Two-sided bounds on the ionization energies of cis-HSiSH

HSiSH is a chain H–Si–S–H′ with dihedral angle τ (0° is cis), with z pointing from Si to S and H in the yz plane on the +y side. It has Si–H = 1.53 Å, Si–S = 2.16 Å, S–H′ = 1.36 Å, ∠HSiS = 95°, ∠H′SSi = 102° and τ = 0°. Ĥ is the Coulomb Hamiltonian of 8 electrons (24 more are frozen) in 8 orbitals: 11a′² 12a′² 3a″² 13a′² of Hartree–Fock (RHF) in cc-pVDZ, and the 4 virtual combinations closest to the STO-3G space. Its rounded integrals define a finite-basis problem, not the continuum one. Energies are in eV, with totals counted from E(RHF) = −687.608 Eh. The Fock levels are 11a′ −15.12 (49% on S), 12a′ −11.62 (65% on S), 3a″ −10.75 (91% on S), 13a′ −9.41 (79% on Si), 4a″ 3.50 (91% on Si), 14a′ 8.66 (68% on Si), 15a′ 10.18 (39% on S) and 16a′ 12.79 (44% on Si). Percentages are uncertified weights of orbitals on atoms and, below, of vectors in excitations i → a of the RHF determinant (only the largest are listed).

ψ is the lowest of 924 ¹A′ states (in Cs). Bound the vertical ionization energies I₁ ≤ I₂ ≤ …, counted within each symmetry, to ²A′ and ²A″ states of HSiSH⁺ in the same orbitals, with trial spaces of up to n + 1 holes and n particles (1h, 2h1p, …) and sharp floors under higher levels. Bounds are rounded outwards. Widths are taken from the printed bounds; other table entries, intermediate steps and diagnostics use unrounded values.

As exceptions, the intervals for I + ε and comparisons between bounds come from the printed numbers. In the tables, the Ritz value θ₁ is an upper bound, and so is rounded up.

A converged Temple bound fixes ψ's energy at −0.9611. Counted from there, Ritz values θ_j are upper bounds on I_j. Let W be the Gram matrix of their residuals, with W₁₁ = σ₁². Let β_m be level m + 1, rounded down after an untimed diagonalization and proved by a Cholesky factorization, so that I_(m+1) ≥ β_m. If θ_m < β_m, the eigenvalues of the m×m matrix θ_j δ_jk − W_jk/√((β_m − θ_j)(β_m − θ_k)) are lower bounds on I₁ to I_m (Lehmann; Temple for m = 1).

²A′ has 1204 states, beginning with 91% 13a′ hole, 93% 12a′ hole, 79% 3a″ 13a′ → 4a″ and 79% 11a′ hole, and β₁ = 11.34, β₂ = 13.89 and β₃ = 14.97. The bare 13a′ hole has θ = 9.410 + 0.961, and 27% of its variance is from 2h1p terms; its largest part is 15% 11a′² 13a′ → 15a′². At 3h2p, θ₁ = 9.107, θ₂ = 11.394, W₁₁ = 1.757, W₂₂ = 2.053 and |W₁₂| = 0.1519. Temple gives I₁ ≥ 9.107 − 1.757/(11.34 − 9.107) > 8.31. For m = 2 the diagonal is 9.107 − 1.757/4.783 = 8.74 and 11.394 − 2.053/2.496 = 10.57, and the coupling 0.1519/√(4.783×2.496) = 0.0440, so I₁ ≥ 8.73 and I₂ ≥ 10.57.
space | size | ms | θ₁ | σ₁ | I₁ ≥ (m = 1) | I₁ ≥ (m = 2) | I₁ ≥ (m = 3) | I₂ without β₁
1h | 3 | 7 | 10.38 | 5.30 | −18.65 | −11.07 | – | [2.38, 12.59]
2h1p | 39 | 8 | 9.82 | 4.69 | −4.60 | 3.24 | −151 | [5.89, 11.98]
3h2p | 215 | 10 | 9.11 | 1.33 | 8.31 | 8.73 | 1.57 | [10.57, 11.40]
4h3p | 602 | 33 | 9.09 | 0.820 | 8.78 | 8.94 | 8.95 | [11.23, 11.36]
5h4p | 989 | 130 | 9.0683 | 0.130 | 9.0608 | 9.0647 | 9.0654 | [11.3436, 11.3502]
6h5p | 1165 | 240 | 9.0681 | 0.0558 | 9.0667 | 9.0674 | 9.0675 | [11.3495, 11.3499]
At 5h4p, m = 3 is 2.6 times as tight as Temple. At 3h2p, m = 3 is 9.4 times looser than Temple.

²A″ has 1148 states, beginning with 93% 3a″ hole, 86% 13a′² → 4a″, 85% 12a′ 13a′ → 4a″ and 92% 12a′ 13a′ → 4a″, and β₁ = 14.25, β₂ = 14.84 and β₃ = 16.45. The bare 3a″ hole has θ = 10.752 + 0.961, and 35% of its variance is from 2h1p terms; its largest part is 12% 11a′² 3a″ → 15a′². At 2h1p, Temple gives I₁ ≥ 10.922 − 4.273²/(14.25 − 10.922) ≈ 5.43.
space | size | ms | θ₁ | σ₁ | I₁ ≥ (m = 1) | I₁ ≥ (m = 2) | I₁ ≥ (m = 3)
1h | 1 | 2 | 11.72 | 6.09 | −2.92 | – | –
2h1p | 29 | 6 | 10.93 | 4.27 | 5.43 | – | −13.82
3h2p | 197 | 10 | 10.33 | 1.65 | 9.62 | −67.18 | 6.49
4h3p | 574 | 38 | 10.274 | 0.702 | 10.149 | 10.165 | 10.193
5h4p | 951 | 150 | 10.2649 | 0.197 | 10.2551 | 10.2564 | 10.2586
6h5p | 1119 | 220 | 10.2644 | 0.0436 | 10.2639 | 10.2639 | 10.2640
At 5h4p, m = 3 is 1.6 times as tight as Temple. At 3h2p, m = 2 is 110 times looser than Temple.

The best bounds, including those from β, compare with Koopmans' theorem (ε is the Fock level, as rounded) as follows, for the distinct tabulated levels enclosed to within 2 eV:
state | largest part | I | width/I | Koopmans' −ε | I + ε
1 ²A′ | 91% 13a′ hole | [9.0675, 9.0681] | 0.0066% | 9.41 | [−0.3425, −0.3419]
1 ²A″ | 93% 3a″ hole | [10.2640, 10.2644] | 0.0039% | 10.75 | [−0.4860, −0.4856]
2 ²A′ | 93% 12a′ hole | [11.3495, 11.3499] | 0.0035% | 11.62 | [−0.2705, −0.2701]